Heat-bath dynamics of the paths of a 4-state Markov chain

A doubly infinite sequence of the letters a, b, c, d is a stationary Markov chain, whose transition matrix is [[4,0,1,1], [3,1,1,1], [1,2,2,1], [0,1,4,1]]/6. At rate 1 each site is redrawn given all the others. Bound the generator's gap Δ in equilibrium.

All bounds are rounded outwards (lower ones down, upper ones up). The percentage width comes from the printed bounds.

Minus the generator is H = Σhᵢ, with projectors hᵢ = 1 − (conditional average over site i). In each context, with a dot for that site, the odds of a:b:c:d are
16:0:1:0 in a·a
0:0:2:1 in a·b
2:0:1:2 in a·c
4:0:1:1 in a·d
12:3:1:0 in b·a
0:1:2:1 in b·b
3:1:2:4 in b·c
3:1:1:1 in b·d
2:3:1:0 in c·a
0:2:4:1 in c·b
1:2:4:4 in c·c
1:2:2:1 in c·d
0:3:4:0 in d·a
0:1:8:1 in d·b
0:1:8:4 in d·c
0:1:4:1 in d·d
The moves connect all fillings of 2 or more sites, so only constants are invariant.

Path coupling gives Δ ≥ κ if a one-site difference between two copies always heals faster, by κ, than it spreads. The same update rule extends to forbidden configurations, so the copies may pass through those. The difference heals at rate 1, and spreads at the total variation by which it shifts a neighbour's law. When the site beyond is a, b, c, d, that is:
difference | left | right | worst total
a/b | 16/17, 3/4, 23/42, 23/70 | 13/68, 1/4, 1/10, 1/6 | 81/68
a/c | 46/85, 43/80, 37/66, 32/91 | 31/51, 2/7, 19/55, 1/2 | 437/374
a/d | 14/51, 13/48, 1/3, 11/42 | 16/17, 7/30, 32/65, 2/3 | 65/51
b/c | 7/15, 9/20, 24/77, 27/130 | 5/12, 3/28, 27/110, 1/3 | 53/60
b/d | 2/3, 1/2, 5/21, 2/15 | 3/4, 3/10, 27/65, 1/2 | 17/12
c/d | 4/15, 4/15, 5/22, 11/78 | 17/42, 8/35, 36/143, 1/3 | 47/70
So κ = 1 − 17/12 = −5/12, which fails.

H² is H plus anticommutators, and only nearby ones can be negative. They obey {hᵢ,hⱼ} ≥ −c(hᵢ + hⱼ), with c the largest canonical correlation below 1 between the two sites, given the rest. The leading cases, one for each nonzero value:
context | joint weights | c²
a··a | [[64,0,4,0], [0,0,0,0], [4,6,2,0], [0,3,4,0]] | 60690x² − 40483x + 2500 = 0, x = 0.598
a··c | [[16,0,8,16], [0,0,0,0], [1,2,4,4], [0,1,8,4]] | 546975x² − 167433x + 6250 = 0, x = 0.263
a··d | [[16,0,4,4], [0,0,0,0], [1,2,2,1], [0,1,4,1]] | 4590x² − 2211x + 125 = 0, x = 0.416
b··a | [[48,0,3,0], [12,3,1,0], [4,6,2,0], [0,3,4,0]] | 365568x² − 203680x + 12735 = 0, x = 0.485
b··c | [[12,0,6,12], [3,1,2,4], [1,2,4,4], [0,1,8,4]] | 343200x² − 94211x + 3675 = 0, x = 0.227
b··d | [[12,0,3,3], [3,1,1,1], [1,2,2,1], [0,1,4,1]] | 3840x² − 1616x + 95 = 0, x = 0.350
c··a | [[16,0,1,0], [24,6,2,0], [8,12,4,0], [0,3,4,0]] | 659736x² − 283621x + 15525 = 0, x = 0.366
c··c | [[4,0,2,4], [6,2,4,8], [2,4,8,8], [0,1,8,4]] | 660660x² − 148641x + 4588 = 0, x = 0.188
c··d | [[4,0,1,1], [6,2,2,2], [2,4,4,2], [0,1,4,1]] | 308x² − 104x + 5 = 0, x = (26 + √291)/154
d··a | [[0,0,0,0], [12,3,1,0], [16,24,8,0], [0,3,4,0]] | 305760x² − 78491x + 2700 = 0, x = 0.216
So c ≤ 0.774: H² ≥ (1 − 2c)H has coefficient −0.548 and fails.

The transfer matrix on a, b, c, d is [[4,0,1,1], [3,1,1,1], [1,2,2,1], [0,1,4,1]]/6. From x(6x − 1)²(x − 1) = 0 its top eigenvalue is 1, with left vector (57, 23, 45, 25) and right (1, 1, 1, 1). So P(aa) = 19/75, P(ac) = 19/300, P(ad) = 19/300, P(ba) = 23/300, P(bb) = 23/900, P(bc) = 23/900, P(bd) = 23/900, P(ca) = 1/20, P(cb) = 1/10, P(cc) = 1/10, P(cd) = 1/20, P(db) = 1/36, P(dc) = 1/9, P(dd) = 1/36.

Upper bounds. A test function Σₓe^(ikx)uₓ gives Δ ≤ f/S, its Dirichlet form over its variance, per site. Below, [w] is 1 where the string w occurs and 0 elsewhere. For u = [a] at k = 0, f sums probability × rate × |change|² over one direction of each move that contributes: a(c→a)a 19/1800 × 16/17 × 1; a(c→a)c 19/900 × 2/5 × 1; a(c→a)d 19/1800 × 2/3 × 1; a(d→a)c 19/450 × 2/5 × 1; a(d→a)d 19/1800 × 2/3 × 1; b(b→a)a 23/1800 × 3/4 × 1; b(b→a)c 23/5400 × 3/10 × 1; b(b→a)d 23/5400 × 1/2 × 1; b(c→a)a 23/5400 × 3/4 × 1; b(c→a)c 23/2700 × 3/10 × 1; b(c→a)d 23/5400 × 1/2 × 1; b(d→a)c 23/1350 × 3/10 × 1; b(d→a)d 23/5400 × 1/2 × 1; c(b→a)a 1/20 × 1/3 × 1; c(b→a)c 1/60 × 1/11 × 1; c(b→a)d 1/60 × 1/6 × 1; c(c→a)a 1/60 × 1/3 × 1; c(c→a)c 1/30 × 1/11 × 1; c(c→a)d 1/60 × 1/6 × 1; c(d→a)c 1/30 × 1/11 × 1; c(d→a)d 1/120 × 1/6 × 1. S is the Fourier sum of the covariances at all distances, and both come from unrounded values. The best few distinct bounds from each length of string, with k the best multiple of π/2 or π/3 for each u:
u | mean | covariance at distance 0, 1, … | k | S | f | Δ ≤
[a] | 19/50 | 589/2500, 817/7500, 0.0350 | 0 | 0.5457 | 0.1142 | 0.210
[a] − [b] | 17/75 | 2711/5625, 0.151, 0.0453 | 0 | 0.902 | 0.285 | 0.316
[a] − [c] | 2/25 | 421/625, 146/625, 0.0592 | 0 | 4039/3125 | 0.361 | 0.280
[a] − [d] | 16/75 | 2819/5625, 323/1875, 0.0660 | 0 | 1.022 | 0.2996 | 0.294
[aa] | 19/75 | 1064/5625, 589/5625, 817/16875 | 0 | 0.536 | 0.114 | 0.213
[ba] | 23/300 | 0.0708, −529/90000, −529/90000 | π/3 | 0.0766 | 0.0618 | 0.807
Optimizing u on 2, 3, 4, 5 sites (10, 35, 123, 432 parameters, 0.9 s) gives Δ ≤ 0.193, 0.173, 0.170, 0.169 at k = 0.

Lower bounds. Let εₘ be the least nonzero level of m consecutive terms with the worst fixed boundary. Terms more than 1 apart commute, so their products are ≥ 0, and ‖h‖ ≤ 1. Squaring the block and adding its translates, as Knabe did, then gives Δ ≥ (mεₘ − 1)/(m − 1), which no length below makes positive. A semidefinite program also finds a γ for which H² − γH splits into positive m-term pieces and positive distant products, so Δ ≥ γ.
m | largest matrix | εₘ ≥ | that boundary | unknowns in the program | γ | seconds
2 | 14 | 0.2265 | a…a | 54 | fails (≈ −0.073) | 0.07
3 | 49 | 0.1703 | a…a | 877 | 0.137 | 0.7
4 | 172 | 0.1584 | a…a | – | not run | 0.1

So 0.137 ≤ Δ ≤ 0.169, a width of 19% of the upper bound.